# Onsager's bound, improved by the squares of the random-phase approximation: 9 electrons in 6 orbitals of SeF at 1.81 Å

SeF, with its nuclei 1.81 Å apart along z. We keep 9 electrons in 6 localized ROHF/def2-SVP orbitals of the doublet, and freeze the other 34. Filled in the mean field: 1 = σ(Se–F), 2 = py(F), 3 = px(F), 4 = px(Se). Half filled: 5 = py(Se). Empty: 6 = σ*(Se–F).

H = Σ h_pq E_pq + ½ Σ (pq|rs) (E_pq E_rs − δ_qr E_ps), where E_pq = a†_p↑ a_q↑ + a†_p↓ a_q↓. It is defined by these rounded integrals, in millihartree, with h_pq = h_qp and (pq|rs) = (qp|rs) = (rs|pq). Any others are zero.
h11 = −5423, h22 = −5161, h33 = −5228, h44 = −2862, h55 = −2925, h66 = −3589, h16 = 844, h25 = 353, h34 = −57
(11|11) = 814, (11|22) = 707, (11|33) = 719, (11|44) = 318, (11|55) = 330, (11|66) = 516, (22|22) = 847, (22|33) = 786, (22|44) = 259, (22|55) = 284, (22|66) = 448, (33|33) = 896, (33|44) = 258, (33|55) = 273, (33|66) = 451, (44|44) = 436, (44|55) = 384, (44|66) = 361, (55|55) = 432, (55|66) = 365, (66|66) = 440
(12|12) = 59, (13|13) = 58, (14|14) = 7, (15|15) = 6, (16|16) = 140, (23|23) = 43, (24|24) = 1, (25|25) = 27, (26|26) = 18, (34|34) = 2, (35|35) = 2, (36|36) = 17, (45|45) = 25, (46|46) = 22, (56|56) = 22
(11|16) = −183, (11|25) = −64, (11|34) = 5, (22|16) = −203, (22|25) = −107, (22|34) = −2, (33|16) = −214, (33|25) = −98, (33|34) = −4, (44|16) = 50, (44|25) = 22, (44|34) = −1, (55|16) = 42, (55|25) = 25, (55|34) = −1, (66|16) = −40, (66|25) = −14, (66|34) = 1
(12|15) = −3, (12|26) = −22, (12|56) = 14, (13|14) = 6, (13|36) = −25, (13|46) = 8, (14|36) = 1, (14|46) = 11, (15|26) = 7, (15|56) = 9, (16|25) = 49, (16|34) = 3, (23|35) = −8, (23|45) = 2, (24|45) = 4, (25|34) = 1, (26|56) = 2, (35|45) = −1, (36|46) = 1

Proved bounds are rounded outwards, the gaps between them come from the printed numbers, and a number after “at most” is rounded up. Means, estimates and other approximate numbers below are rounded one at a time, so a list of them can miss its exact total in the last digit, and one that shows as zero may just be small. The bounds and gains that are used to compare choices come from unrounded coefficients, so a proof with rounded ones can differ from them. Choices that are combined are tuned again together, so their gains do not simply add.

The aim is to bound the lowest energy E of 9 electrons from below, by writing H as nonnegative operators plus a one-electron operator. Write E12 for E_pq with p = 1 and q = 2, n1 = E11, T12 = E12 + E21 and |A|² = A†A.

## The repulsion as a sum of squares

Measure the densities from their mean-field values: δn1 = n1 − 2, δn2 = n2 − 2, δn3 = n3 − 2, δn4 = n4 − 2, δn5 = n5 − 1 and δn6 = n6. Let X_pq be δn_p for p = q and T_pq for p < q, and W = ½ Σ (pq|rs) X_pq X_rs, summed over p ≤ q and r ≤ s. Then H − W = Σ h_pq E_pq + J − S. Here J is the mean field's Hartree potential less its Hartree energy, and S = ½ Σ (pr|rq) E_pq is the self-interaction:
J = −20932 + 5446 n1 + 5482 n2 + 5591 n3 + 2926 n4 + 2974 n5 + 3917 n6 − 1058 T16 − 469 T25 − 5 T34
S = 542 n1 + 497.5 n2 + 509 n3 + 246.5 n4 + 257 n5 + 329.5 n6 − 125 T16 − 43.5 T25 + 0.5 T34

Completing the square in each X in turn (a Cholesky factorization) writes W as a sum of squares of Hermitian operators, whose weights are all positive: δn1 407, δn2 116, δn3 74, δn4 155, δn5 44, δn6 12, T12 30, T13 29, T14 3.2, T15 2.9, T16 18, T23 22, T24 0.50, T25 0.69, T26 1.9, T34 0.59, T35 0.26, T36 2.1, T45 4.1, T46 2.1, T56 0.44. Dropping W, as Onsager did, leaves
H ≥ −20932 − 519 n1 − 176.5 n2 − 146 n3 − 182.5 n4 − 208 n5 − 1.5 n6 − 89 T16 − 72.5 T25 − 62.5 T34
A one-electron operator is least when the lowest eigenvectors of its matrix are filled with two electrons each. Its eigenvalues, rounded down, are −533.9, −266.5, −229.4, −118.1, −99.2 and 13.3, so E ≥ −20932 − 2·533.9 − 2·266.5 − 2·229.4 − 2·118.1 − 99.2 = −23327. Here and below, weights and slacks are shown rounded, but the weights' signs and the bounds on the eigenvalues were checked in exact arithmetic.

## A trial state

H is small enough to diagonalize numerically, so we use the ground state and its energy to choose a short trial state, allowing up to seven configurations and 26 determinants in all. For an upper bound, mix these configurations, where |2222↑0⟩ means a†_1↑ a†_1↓ a†_2↑ a†_2↓ a†_3↑ a†_3↓ a†_4↑ a†_4↓ a†_5↑ acting on the vacuum, and so on:
φ1 = |2222↑0⟩
φ2 = |0222↑2⟩
φ3 = |↑↑222↓⟩ − |↓↑222↑⟩
φ4 = |2220↑2⟩
φ5 = |2↑2220⟩
φ6 = |↑222↓↑⟩ − |↓222↑↑⟩
φ7 = |0↑2222⟩
The determinant |2222↑0⟩ has the energy −2·5423 − 2·5161 − 2·5228 − 2·2862 − 2925 + 814 + 847 + 896 + 436 + 4·707 + 4·719 + 4·318 + 2·330 + 4·786 + 4·259 + 2·284 + 4·258 + 2·273 + 2·384 − 2·59 − 2·58 − 2·7 − 6 − 2·43 − 2·1 − 27 − 2·2 − 2 − 25 = −22950. By the Slater–Condon rules, the lower triangle of ⟨φi|H + 22950|φj⟩ is
φ1: 0
φ2: 140, 1546
φ3: 91, 84, 2857
φ4: 22, 7, 0, 505
φ5: 2, 0, −460, 0, 361
φ6: 13, −157, −53, 11, 63, 1202
φ7: 0, −93, −746, 0, 140, 35, 2438
Take ψ = 100 φ1 − 9 φ2 − 4 φ3 − 4 φ4 − 5 φ5 − 2 φ6 − φ7. Then ⟨ψ|H + 22950|ψ⟩ = −177325 and ⟨ψ|ψ⟩ = 10163, so E ≤ −22950 − 177325/10163 ≤ −22967.4.

## Where the slack is

Dropping W treats every X as if it could stay at zero. But in |2222↑0⟩ a transition density T_ia, from an orbital i to an emptier orbital a, has ⟨T_ia²⟩ = n_i − n_a, so the loss should be near ½ Σ (n_i − n_a)(ia|ia) = 0.5·6 + 140 + 0.5·27 + 18 + 0.5·2 + 17 + 0.5·25 + 22 + 0.5·22 = 238. The bounds are in fact about 359.6 apart, of which ⟨W⟩ in ψ is 219.0, and 140.5 is the one-electron operator's mean in ψ above its minimum. Rounding accounts for the remaining 0.1.

## Squares that nearly vanish on the ground state

The de-excitation E_ia gives zero on the mean-field state, so a square built around it wastes little. With a little T_ia added, w E_ia + c T_ia = (w + c) E_ia + c E_ai has the form of an annihilation operator of the random-phase approximation. For any C = Σ c_pq X_pq and w > 0,
|w E_ia + C|²/w = w E_ai E_ia + ½ (T_ia C + C T_ia) + C²/w + ½ [E_ai − E_ia, C].
The two middle terms come out of W. The commutator is a one-electron operator, by [E_pq, E_rs] = δ_qr E_ps − δ_ps E_rq. The first term has to be paid for by the gap between the two orbitals' levels, which are the coefficients of n_i and n_a in the bound on H above. The operator E_ai E_ia is at most 2, and vanishes if a is empty or i is full, so for any split w = u + v with u, v ≥ 0,
2u (2 − n_i) + 2v n_a − w E_ai E_ia ≥ 0.
Subtracting this from H raises level i by 2u and lowers level a by 2v. For an estimate take C = c T_ia alone. It uses up the term ½ K T_ia² of W, where K = (ia|ia), when c + c²/w = K/2, and its commutator c (n_a − n_i) then gains c for each electron that i has more than a. The levels meet when 2w + 2c reaches their gap Δ, which gives c = KΔ/(2K + 2Δ).

| excitation i → a | K | Δ | c | w | estimated gain |
| --- | --- | --- | --- | --- | --- |
| 1 → 5 | 6 | 311 | 3 | 153 | 3 |
| 1 → 6 | 140 | 517.5 | 55 | 204 | 110 |
| 2 → 5 | 27 | −31.5 | none | none | none |
| 2 → 6 | 18 | 175 | 8.2 | 79 | 16 |
| 3 → 5 | 2 | −62 | none | none | none |
| 3 → 6 | 17 | 144.5 | 7.6 | 65 | 15 |
| 4 → 5 | 25 | −25.5 | none | none | none |
| 4 → 6 | 22 | 181 | 10 | 81 | 20 |
| 5 → 6 | 22 | 206.5 | 10 | 93 | 10 |

Excitations that share an orbital have to share its distance from the Fermi level, so begin with the best set that share none, leaving out any that gains under a tenth as much as the largest. That is 1 → 6 alone, for an estimated gain of 110. Once T_ia² is used up, W can stay positive only if its other terms with T_ia go too. So each further X_pq enters C with about (ia|pq)/(1 + 2c/w), less whatever any other squares already take of that coupling. Since all the levels have to fit around one Fermi level, we take w and its split into u and v from a numerical optimization of every coefficient, and then tune them to suit this rule for C.

For 1 → 6 take u = 110 and v = 14:
440 − 220 n1 + 28 n6 − 124 E61E16 ≥ 0
|124 E16 + C16|²/124 ≥ 0, with C16 = 49.8 T16 − 101 δn1 − 112 δn2 − 119 δn3 + 28 δn4 + 23 δn5 − 22 δn6 + 27 T25 + 2 T34
½ [E61 − E16, C16] = −49.8 n1 + 49.8 n6 − 39.5 T16

Subtract all these nonnegative operators from H. An exact Cholesky factorization confirms that what remains of W is still a sum of squares. Its terms in the T_ia² are roughly
3.0 T15² + 0.20 T16² + 7.6 T25² + 9.0 T26² + 1.0 T35² + 8.5 T36² + 13 T45² + 11 T46² + 11 T56²
Dropping it leaves
H ≥ −21372 − 249.2 n1 − 176.5 n2 − 146 n3 − 182.5 n4 − 208 n5 − 79.3 n6 − 49.5 T16 − 72.5 T25 − 62.5 T34
Its eigenvalues, rounded down, are −266.5, −262.6, −229.4, −118.1, −99.2 and −66, so E ≥ −21372 − 2·266.5 − 2·262.6 − 2·229.4 − 2·118.1 − 99.2 = −23224.4.

The lower bound is at most 257.0 below the upper bound. Evaluating each nonnegative part in ψ shows where that slack lies.

| part | slack |
| --- | --- |
| the bound on E61E16 | 2.2 |
| the square for 1 → 6 | 23.4 |
| what remains of W | 100.0 |
| the one-electron part | 131.4 |

## What to add next

- A square for another excitation takes its exchange integral out of W, but competes for the same gaps.
- The bound on E_ai E_ia is loose when both electrons have moved from i to a. Squares of pair operators can put that slack to use. A plain square leaves a loss of K − 2c = K²/(K + Δ), which is roughly twice the pair's true correlation energy, so they should win back about half of that.
- Any sum q of the δn is an integer, so q(q + 1) ≥ 0 and q(q − 1) ≥ 0. Subtracting a multiple of the first spends some of W to lower those orbitals' levels, and of the second to raise them, which can leave more room for u and v.
- A leftover term in T_ia lets the one-electron part mix i and a without paying any repulsion. Centring the squares on another density adds that density's potential, which can cancel the term.

With every coefficient optimized numerically, the inequalities used so far would give about −23219.7. The table has a selection of candidates. Of the other excitations, we try only the five with the largest estimated gains. The last column is how much each candidate would add to that, optimized in the same way (computed, not proved).

| candidate | evidence | gain |
| --- | --- | --- |
| a square for 1 → 5 | what remains of W's T15² term is 3 in ψ, and level 5 is now 41 above level 1 | 2.9 |
| a square for 2 → 6 | what remains of W's T26² term is 18 in ψ, and level 6 is now 97 above level 2 | 18.1 |
| a square for 3 → 6 | what remains of W's T36² term is 17 in ψ, and level 6 is now 67 above level 3 | 12.1 |
| a square for 4 → 6 | what remains of W's T46² term is 20 in ψ, and level 6 is now 103 above level 4 | 5.8 |
| a square for 5 → 6 | what remains of W's T56² term is 11 in ψ, and level 6 is now 129 above level 5 | 12.0 |
| pair squares for 1 → 6 | ½ K²/(K + Δ) ≈ 14.9 | 22.4 |
| an upward shift of levels 1 and 6 | now at −249 and −79 | 0.0 |
| a downward shift of level 2 | now at −177 | 0.0 |
| a downward shift of level 3 | now at −146 | 18.9 |
| an upward shift of level 5 | now at −208 | 17.2 |
| new centres | T25 has the coefficient −73, and level 5 is now 32 below level 2 | 104.7 |

Go through the best candidates in order of gain, keeping each that still adds enough to those already kept, up to three now and two more in a second and last round. What counts as enough is set afresh in each round, from its best gain and the distance to the upper bound. Take new centres, for a bound of about −23115.0. We also tried pair squares for 1 → 6 on top of that, but the gain was only 9.8.

After that the others would add: a square for 1 → 5, 1.3; a square for 2 → 6, 11.1; a square for 3 → 6, 10.0; a square for 4 → 6, 11.2; a square for 5 → 6, 10.4; pair squares for 1 → 6, 9.8; an upward shift of levels 1 and 6, 0.0; a downward shift of level 2, 0.7; a downward shift of level 3, 4.5; an upward shift of level 5, 4.3. None of these is much more than a tenth of the distance to the upper bound, so stop there.

## The improved proof

Start again from Onsager's form of H, with new weights and with operators D in place of the C. The weights are found as before, and the D follow the same rule as the C. With that rule and the rounding, the proof can fall short of the optimized bound.

For 1 → 6 take u = 194 and v = 35:
776 − 388 n1 + 70 n6 − 229 E61E16 ≥ 0
|229 E16 + D16|²/229 ≥ 0, with D16 = 56.1 T16 − 123 δn1 − 136 δn2 − 144 δn3 + 34 δn4 + 28 δn5 − 27 δn6 + 33 T25 + 2 T34
½ [E61 − E16, D16] = −56.1 n1 + 56.1 n6 − 48 T16

To recentre, replace each X by X − x in the D and in what remains of W, and each E_ia in its square by E_ia − x_ia/2. These squares stay nonnegative, and the commutators don't change. The x are tuned numerically along with the weights, and x_ia tends to have the opposite sign to the leftover coefficient of T_ia:
−0.04 for δn1, −0.06 for δn2, −0.1 for δn3, −0.38 for δn4, 0.54 for δn5, 0.04 for δn6, −0.06 for T16, 0.24 for T25, 0.48 for T34
The old squares minus the new ones is linear in the X, and joins the one-electron part. It is Σ (pq|rs) x_pq (X_rs − ½ x_rs) + ½ Σ w x_ia (T_ia − ½ x_ia). That comes to
482.5393 − 70.86 n1 − 99.3 n2 − 110.7 n3 + 3.86 n4 + 47.42 n5 − 15.58 n6 + 40.91 T16 + 27.38 T25 + 1.22 T34

Subtract all these nonnegative operators from H. An exact Cholesky factorization confirms that what remains of W is still a sum of squares. Its terms in the T_ia² are roughly
3.0 T15² + 0.16 T16² + 8.7 T25² + 9.0 T26² + 1.0 T35² + 8.5 T36² + 13 T45² + 11 T46² + 11 T56²
Dropping it leaves
H ≥ −21225.4607 − 145.76 n1 − 275.8 n2 − 256.7 n3 − 178.64 n4 − 160.58 n5 − 143.18 n6 − 0.09 T16 − 45.12 T25 − 61.28 T34
Its eigenvalues, rounded down, are −291.4, −290.4, −145.8, −145.1, −145.1 and −143.2, so E ≥ −21225.4607 − 2·291.4 − 2·290.4 − 2·145.8 − 2·145.1 − 145.1 = −23115.9607.

The lower bound is at most 148.6 below the upper bound. Evaluating each nonnegative part in ψ shows where that slack lies.

| part | slack |
| --- | --- |
| the bound on E61E16 | 4.2 |
| the square for 1 → 6 | 11.7 |
| what remains of W | 120.0 |
| the one-electron part | 12.6 |
| rounding of the total and of the rows above | 0.1 |

## Result

So, rounding outwards, −23116.0 ≤ E ≤ −22967.4 is proved for this Hamiltonian. The window is 148.6 millihartree wide, against the 17.4 by which the upper bound lies below the mean-field determinant. Diagonalizing in floating point gives E ≈ −22968.0, which isn't part of the proof.

# The same method for 8 electrons in 6 orbitals of methanesulfenic acid with its C–S bond stretched to 3.75 Å

Methanesulfenic acid (CH₄OS, SMILES CSO), with its C–S bond stretched from 1.82 to 3.75 Å. Bond lengths in Å: C–H6 1.09. We keep 8 electrons in 6 localized RHF/def2-SVP orbitals, and freeze the other 26. Filled in the mean field: 1 = s(S), 2 = σ(C–H6), 3 = σ(C–S), 4 = p(S). Empty: 5 = σ*(C–S), 6 = σ*(C–H6). The exchange integrals (pq|pq) listed below are rounded up, to keep the repulsion positive.

H = Σ h_pq E_pq + ½ Σ (pq|rs) (E_pq E_rs − δ_qr E_ps), where E_pq = a†_p↑ a_q↑ + a†_p↓ a_q↓. It is defined by these rounded integrals, in millihartree, with h_pq = h_qp and (pq|rs) = (qp|rs) = (rs|pq). Any others are zero.
h11 = −3061, h22 = −2450, h33 = −2362, h44 = −2567, h55 = −2220, h66 = −1553, h13 = −67, h14 = −1, h15 = 51, h16 = 1, h23 = −26, h25 = −31, h26 = −109, h34 = −1, h35 = 228, h36 = 4, h45 = −1, h46 = 3, h56 = −83
(11|11) = 546, (11|22) = 130, (11|33) = 343, (11|44) = 477, (11|55) = 273, (11|66) = 129, (22|22) = 706, (22|33) = 254, (22|44) = 130, (22|55) = 358, (22|66) = 635, (33|33) = 332, (33|44) = 315, (33|55) = 325, (33|66) = 248, (44|44) = 482, (44|55) = 254, (44|66) = 129, (55|55) = 385, (55|66) = 350, (66|66) = 628
(12|12) = 1, (13|13) = 59, (14|14) = 104, (15|15) = 38, (16|16) = 1, (23|23) = 14, (24|24) = 1, (25|25) = 26, (26|26) = 152, (34|34) = 17, (35|35) = 150, (36|36) = 10, (45|45) = 11, (46|46) = 1, (56|56) = 20
(11|13) = −11, (11|15) = 6, (11|16) = 2, (11|23) = 6, (11|25) = 5, (11|26) = 8, (11|35) = −148, (11|36) = −12, (11|46) = −1, (11|56) = 11, (22|12) = −1, (22|13) = 12, (22|14) = 2, (22|15) = −13, (22|16) = −2, (22|23) = −12, (22|24) = −1, (22|25) = −7, (22|26) = 8, (22|34) = 1, (22|35) = 150, (22|36) = 27, (22|46) = 1, (22|56) = −7, (33|13) = 17, (33|14) = −1, (33|15) = −14, (33|16) = −1, (33|23) = 10, (33|25) = 10, (33|26) = 38, (33|35) = −23, (33|36) = −3, (33|56) = 6, (44|13) = 1, (44|14) = −1, (44|15) = −2, (44|16) = 1, (44|23) = 6, (44|25) = 5, (44|26) = 8, (44|35) = −126, (44|36) = −11, (44|46) = −1, (44|56) = 10, (55|13) = 13, (55|14) = −1, (55|15) = −12, (55|16) = −1, (55|23) = 9, (55|25) = 8, (55|26) = 77, (55|35) = 66, (55|56) = −3, (66|12) = −1, (66|13) = 12, (66|14) = 1, (66|15) = −12, (66|16) = −2, (66|23) = −12, (66|24) = −1, (66|25) = −6, (66|26) = −12, (66|34) = 1, (66|35) = 145, (66|36) = 25, (66|46) = 1, (66|56) = −10
(13|15) = −47, (13|16) = −4, (13|23) = 1, (13|25) = 1, (13|26) = 1, (13|35) = 3, (14|26) = −1, (14|34) = 4, (14|36) = 1, (14|45) = −3, (15|16) = 3, (15|23) = −1, (15|25) = −1, (15|26) = −2, (15|35) = −4, (16|35) = −1, (23|25) = 18, (23|26) = 14, (23|35) = 3, (23|36) = 6, (23|56) = 12, (25|26) = 6, (25|35) = 3, (25|36) = 10, (25|56) = 18, (26|34) = −1, (26|35) = 43, (26|36) = −9, (26|56) = −4, (34|45) = −13, (34|46) = −1, (35|36) = 10, (35|46) = 1, (35|56) = −9, (36|56) = 11, (45|46) = 1

The aim is to bound the lowest energy E of 8 electrons from below, by writing H as nonnegative operators plus a one-electron operator.

## The repulsion as a sum of squares

Measure the densities from their mean-field values: δn1 = n1 − 2, δn2 = n2 − 2, δn3 = n3 − 2, δn4 = n4 − 2, δn5 = n5 and δn6 = n6. Then H − W = Σ h_pq E_pq + J − S.
J = −10728 + 2992 n1 + 2440 n2 + 2488 n3 + 2808 n4 + 2420 n5 + 2282 n6 − 2 T12 + 38 T13 − 46 T15 + 20 T23 − 2 T24 + 26 T25 + 124 T26 + 2 T34 − 294 T35 + 2 T36 − 2 T46 + 40 T56
S = 374.5 n1 + 450 n2 + 291 n3 + 308 n4 + 315 n5 + 406 n6 − 0.5 T12 + 3 T13 − 0.5 T14 − 3 T15 − 4 T23 − 0.5 T24 + 10 T26 + 6 T35 + 11 T36 + 3.5 T56

Completing the square in each X in turn (a Cholesky factorization) writes W as a sum of squares of Hermitian operators, whose weights are all positive: δn1 273, δn2 338, δn3 36, δn4 32, δn5 18, δn6 26, T12 0.50, T13 25, T14 52, T15 0.20, T16 0.32, T23 5.8, T24 0.50, T25 1.0, T26 28, T34 8.4, T35 6.5, T36 1.2, T45 0.52, T46 0.42, T56 0.33. Dropping W, as Onsager did, leaves
H ≥ −10728 − 443.5 n1 − 460 n2 − 165 n3 − 67 n4 − 115 n5 + 323 n6 − 1.5 T12 − 32 T13 − 0.5 T14 + 8 T15 + T16 − 2 T23 − 1.5 T24 − 5 T25 + 5 T26 + T34 − 72 T35 − 5 T36 − T45 + T46 − 46.5 T56
Its eigenvalues, rounded down, are −460.4, −447, −216.1, −67.7, −64.5 and 327.9, so E ≥ −10728 − 2·460.4 − 2·447 − 2·216.1 − 2·67.7 = −13110.4.

## A trial state

H is small enough to diagonalize numerically, so we use the ground state and its energy to choose a short trial state, allowing up to seven configurations and 26 determinants in all. For an upper bound, mix these configurations, where |22↑2↓0⟩ means a†_1↑ a†_1↓ a†_2↑ a†_2↓ a†_3↑ a†_4↑ a†_4↓ a†_5↓ acting on the vacuum, and so on:
φ1 = |222200⟩
φ2 = |220220⟩
φ3 = |202202⟩
φ4 = |22↑2↓0⟩ − |22↓2↑0⟩
φ5 = |2202↑↓⟩ − |2202↓↑⟩
φ6 = |200222⟩
φ7 = |2↑↓2↑↓⟩ − |2↑↓2↓↑⟩ − |2↓↑2↑↓⟩ + |2↓↑2↓↑⟩
The determinant |222200⟩ has the energy −2·3061 − 2·2450 − 2·2362 − 2·2567 + 546 + 706 + 332 + 482 + 4·130 + 4·343 + 4·477 + 4·254 + 4·130 + 4·315 − 2·1 − 2·59 − 2·104 − 2·14 − 2·1 − 2·17 = −12610. By the Slater–Condon rules, the lower triangle of ⟨φi|H + 12610|φj⟩ is
φ1: 0
φ2: 150, 259
φ3: 152, 0, 1692
φ4: −2, 176, 0, 492
φ5: 20, −136, 0, −12, 1696
φ6: 0, 152, 150, 0, −12, 1947
φ7: −106, −38, −38, −104, −56, −106, 3236
Take ψ = 100 φ1 − 53 φ2 − 9 φ3 + 14 φ4 − 5 φ5 + 5 φ6 + 3 φ7. Then ⟨ψ|H + 12610|ψ⟩ = −1292730 and ⟨ψ|ψ⟩ = 13393, so E ≤ −12610 − 1292730/13393 ≤ −12706.5.

## Where the slack is

Dropping W treats every X as if it could stay at zero. But in |222200⟩ a transition density T_ia, from an orbital i to an emptier orbital a, has ⟨T_ia²⟩ = n_i − n_a, so the loss should be near ½ Σ (n_i − n_a)(ia|ia) = 38 + 1 + 26 + 152 + 150 + 10 + 11 + 1 = 389. The bounds are in fact about 403.9 apart, of which ⟨W⟩ in ψ is 271.0, and 132.9 is the one-electron operator's mean in ψ above its minimum.

## Squares that nearly vanish on the ground state

| excitation i → a | K | Δ | c | w | estimated gain |
| --- | --- | --- | --- | --- | --- |
| 1 → 5 | 38 | 328.5 | 17 | 147 | 34 |
| 1 → 6 | 1 | 766.5 | 0.5 | 383 | 1 |
| 2 → 5 | 26 | 345 | 12.1 | 160 | 24 |
| 2 → 6 | 152 | 783 | 63.6 | 328 | 127 |
| 3 → 5 | 150 | 50 | 19 | 6 | 38 |
| 3 → 6 | 10 | 488 | 5 | 239 | 10 |
| 4 → 5 | 11 | −48 | none | none | none |
| 4 → 6 | 1 | 390 | 0.5 | 195 | 1 |

Excitations that share an orbital have to share its distance from the Fermi level, so begin with the best set that share none, leaving out any that gains under a tenth as much as the largest. That is 2 → 6 and 3 → 5, for an estimated gain of 165. Once T_ia² is used up, W can stay positive only if its other terms with T_ia go too. So each further X_pq enters C with about (ia|pq)/(1 + 2c/w), less whatever any other squares already take of that coupling.

For 2 → 6 take u = 160 and v = 51:
640 − 320 n2 + 102 n6 − 211 E62E26 ≥ 0
|211 E26 + C26|²/211 ≥ 0, with C26 = 59.1 T26 + 7.5 δn1 + 2.8 δn2 + 24.8 δn3 + 7.1 δn4 + 48.4 δn5 − 10 δn6 + 0.6 T13 − 0.6 T14 − 1.2 T15 + 8.9 T23 + 3.8 T25 − 0.6 T34 + 25.3 T35 − 5.9 T36 − 2.4 T56
½ [E62 − E26, C26] = −59.1 n2 + 59.1 n6 + 2.95 T23 + 1.2 T25 + 6.4 T26 + 4.45 T36 + 1.9 T56

For 3 → 5 take u = 3 and v = 0:
12 − 6 n3 − 3 E53E35 ≥ 0
|3 E35 + C35|²/3 ≥ 0, with C35 = 13.1 T35 − 15.2 δn1 + 15.2 δn2 − 2.9 δn3 − 13 δn4 + 5.5 δn5 + 15 δn6 + 0.3 T13 − 0.4 T15 − 0.1 T16 + 0.1 T23 + 0.2 T25 + 0.4 T26 + 1.2 T36 + 0.1 T46 − 0.9 T56
½ [E53 − E35, C35] = −13.1 n3 + 13.1 n5 + 0.2 T13 + 0.15 T15 − 0.1 T23 + 0.05 T25 − 4.2 T35 + 0.45 T36 + 0.6 T56

Subtract all these nonnegative operators from H. An exact Cholesky factorization confirms that what remains of W is still a sum of squares. Its terms in the T_ia² are roughly
19 T15² + 0.50 T16² + 13 T25² + 0.29 T26² + 1.7 T35² + 4.4 T36² + 5.5 T45² + 0.50 T46²
Dropping it leaves
H ≥ −11380 − 443.5 n1 − 80.9 n2 − 145.9 n3 − 67 n4 − 128.1 n5 + 161.9 n6 − 1.5 T12 − 32.2 T13 − 0.5 T14 + 7.85 T15 + T16 − 4.85 T23 − 1.5 T24 − 6.25 T25 − 1.4 T26 + T34 − 67.8 T35 − 9.9 T36 − T45 + T46 − 49 T56
Its eigenvalues, rounded down, are −447, −208.9, −80.9, −70.5, −66.5 and 169.9, so E ≥ −11380 − 2·447 − 2·208.9 − 2·80.9 − 2·70.5 = −12994.6.

The lower bound is at most 288.1 below the upper bound.

| part | slack |
| --- | --- |
| the bound on E62E26 | 4.6 |
| the square for 2 → 6 | 14.1 |
| the bound on E53E35 | 1.3 |
| the square for 3 → 5 | 28.5 |
| what remains of W | 102.7 |
| the one-electron part | 136.9 |

## What to add next

With every coefficient optimized numerically, the inequalities used so far would give about −12992.4. The table has a selection of candidates. Of the other excitations, we try only the five with the largest estimated gains. The last column is how much each candidate would add to that, optimized in the same way (computed, not proved).

| candidate | evidence | gain |
| --- | --- | --- |
| a square for 1 → 5 | what remains of W's T15² term is 29 in ψ, and level 5 is now 315 above level 1 | 2.6 |
| a square for 1 → 6 | what remains of W's T16² term is 1 in ψ, and level 6 is now 605 above level 1 | 1.0 |
| a square for 2 → 5 | what remains of W's T25² term is 20 in ψ, and level 5 is now 47 below level 2 | 0.8 |
| a square for 3 → 6 | what remains of W's T36² term is 7 in ψ, and level 6 is now 308 above level 3 | 5.8 |
| a square for 4 → 6 | what remains of W's T46² term is 1 in ψ, and level 6 is now 229 above level 4 | 1.4 |
| pair squares for 2 → 6 | ½ K²/(K + Δ) ≈ 12.4 | 12.3 |
| pair squares for 3 → 5 | ½ K²/(K + Δ) ≈ 56.3 | 0.7 |
| an upward shift of levels 3 and 5 | now at −146 and −128 | 7.7 |
| a downward shift of level 4 | now at −67 | 8.4 |
| new centres | T35 has the coefficient −68, and level 5 is now 18 above level 3 | 148.4 |

Take new centres, for a bound of about −12844.0.

After that the others would add: a square for 1 → 5, 21.2; a square for 1 → 6, 0.7; a square for 2 → 5, 10.3; a square for 3 → 6, 5.0; a square for 4 → 6, 0.6; pair squares for 2 → 6, 11.4; pair squares for 3 → 5, 7.4; an upward shift of levels 3 and 5, 0.1; a downward shift of level 4, 0.1.

Take a square for 1 → 5 as well, for a bound of about −12822.8.

## The improved proof

Start again from Onsager's form of H, with new weights and with operators D in place of the C.

For 2 → 6 take u = 104 and v = 127:
416 − 208 n2 + 254 n6 − 231 E62E26 ≥ 0
|231 E26 + D26|²/231 ≥ 0, with D26 = 60.1 T26 + 8.6 δn1 + 1.9 δn2 + 25.6 δn3 + 8 δn4 + 49.4 δn5 − 11.2 δn6 + 0.4 T13 − 0.7 T14 − 0.9 T15 + 9.2 T23 + 3.9 T25 − 0.7 T34 + 25 T35 − 6.2 T36 − 2.4 T56
½ [E62 − E26, D26] = −60.1 n2 + 60.1 n6 + 3.1 T23 + 1.2 T25 + 6.55 T26 + 4.6 T36 + 1.95 T56

For 3 → 5 take u = 7 and v = 0:
28 − 14 n3 − 7 E53E35 ≥ 0
|7 E35 + D35|²/7 ≥ 0, with D35 = 19.1 T35 − 23 δn1 + 22.9 δn2 − 4.5 δn3 − 19.7 δn4 + 8.4 δn5 + 22.6 δn6 + 0.2 T13 − 0.2 T15 − 0.1 T16 + 0.2 T23 + 0.3 T25 + 0.8 T26 + 1.7 T36 + 0.2 T46 − 1.3 T56
½ [E53 − E35, D35] = −19.1 n3 + 19.1 n5 + 0.1 T13 + 0.1 T15 − 0.15 T23 + 0.1 T25 − 6.45 T35 + 0.65 T36 + 0.85 T56

For 1 → 5 take u = 95 and v = 0:
380 − 190 n1 − 95 E51E15 ≥ 0
|95 E15 + D15|²/95 ≥ 0, with D15 = 16.1 T15 + 3.8 δn1 − 8.9 δn2 − 10.4 δn3 − 2.1 δn4 − 8.4 δn5 − 8.3 δn6 − 35 T13 + 2.2 T16 − 0.7 T23 − 0.7 T25 − 0.4 T26 − 2.1 T35 − 0.1 T56
½ [E51 − E15, D15] = −16.1 n1 + 16.1 n5 + 0.35 T12 + 1.05 T13 + 6.1 T15 + 0.05 T16 − 17.5 T35 + 1.1 T56

To recentre, replace each X by X − x in the D and in what remains of W, and each E_ia in its square by E_ia − x_ia/2. The x are tuned numerically along with the weights, and x_ia tends to have the opposite sign to the leftover coefficient of T_ia:
−0.04 for δn2, −0.42 for δn3, −0.24 for δn4, 0.7 for δn5, 0.04 for δn6, −0.02 for T12, 0.12 for T13, 0.04 for T15, 0.16 for T23, 0.18 for T24, −0.06 for T25, −0.08 for T26, −0.08 for T34, −0.2 for T35, −0.02 for T46, 0.34 for T56
The old squares minus the new ones is linear in the X, and joins the one-electron part. It is Σ (pq|rs) x_pq (X_rs − ½ x_rs) + ½ Σ w x_ia (T_ia − ½ x_ia). That comes to
−50.8628 − 35.18 n1 + 76.02 n2 + 18.3 n3 − 41.54 n4 + 53.38 n5 + 77.3 n6 − 0.02 T12 + 6.34 T13 − 0.32 T14 − 3.36 T15 − 0.68 T16 + 4.26 T23 + 0.18 T24 + 6.68 T25 + 5.86 T26 − 1.26 T34 + 49.18 T35 + 6.64 T36 + 1.02 T45 + 0.1 T46 + 2.62 T56

Subtract all these nonnegative operators from H. An exact Cholesky factorization confirms that what remains of W is still a sum of squares. Its terms in the T_ia² are roughly
0.16 T15² + 0.45 T16² + 13 T25² + 0.17 T26² + 1.0 T35² + 4.4 T36² + 5.5 T45² + 0.49 T46²
Dropping it leaves
H ≥ −11602.8628 − 272.58 n1 − 115.88 n2 − 113.6 n3 − 108.54 n4 − 96.82 n5 + 86.2 n6 − 1.87 T12 − 26.81 T13 − 0.82 T14 − 1.56 T15 + 0.27 T16 − 0.69 T23 − 1.32 T24 + 0.38 T25 + 4.31 T26 − 0.26 T34 + 1.13 T35 − 3.61 T36 + 0.02 T45 + 1.1 T46 − 47.78 T56
Its eigenvalues, rounded down, are −277.1, −116.5, −109.4, −108.4, −108.2 and 98, so E ≥ −11602.8628 − 2·277.1 − 2·116.5 − 2·109.4 − 2·108.4 = −12825.6628.

The lower bound is at most 119.2 below the upper bound.

| part | slack |
| --- | --- |
| the bound on E62E26 | 5.5 |
| the square for 2 → 6 | 12.1 |
| the bound on E53E35 | 3.1 |
| the square for 3 → 5 | 9.9 |
| the bound on E51E15 | 0.0 |
| the square for 1 → 5 | 11.6 |
| what remains of W | 66.7 |
| the one-electron part | 10.3 |

## Result

So, rounding outwards, −12825.7 ≤ E ≤ −12706.5 is proved for this Hamiltonian. The window is 119.2 millihartree wide, against the 96.5 by which the upper bound lies below the mean-field determinant. Diagonalizing in floating point gives E ≈ −12710.2, which isn't part of the proof.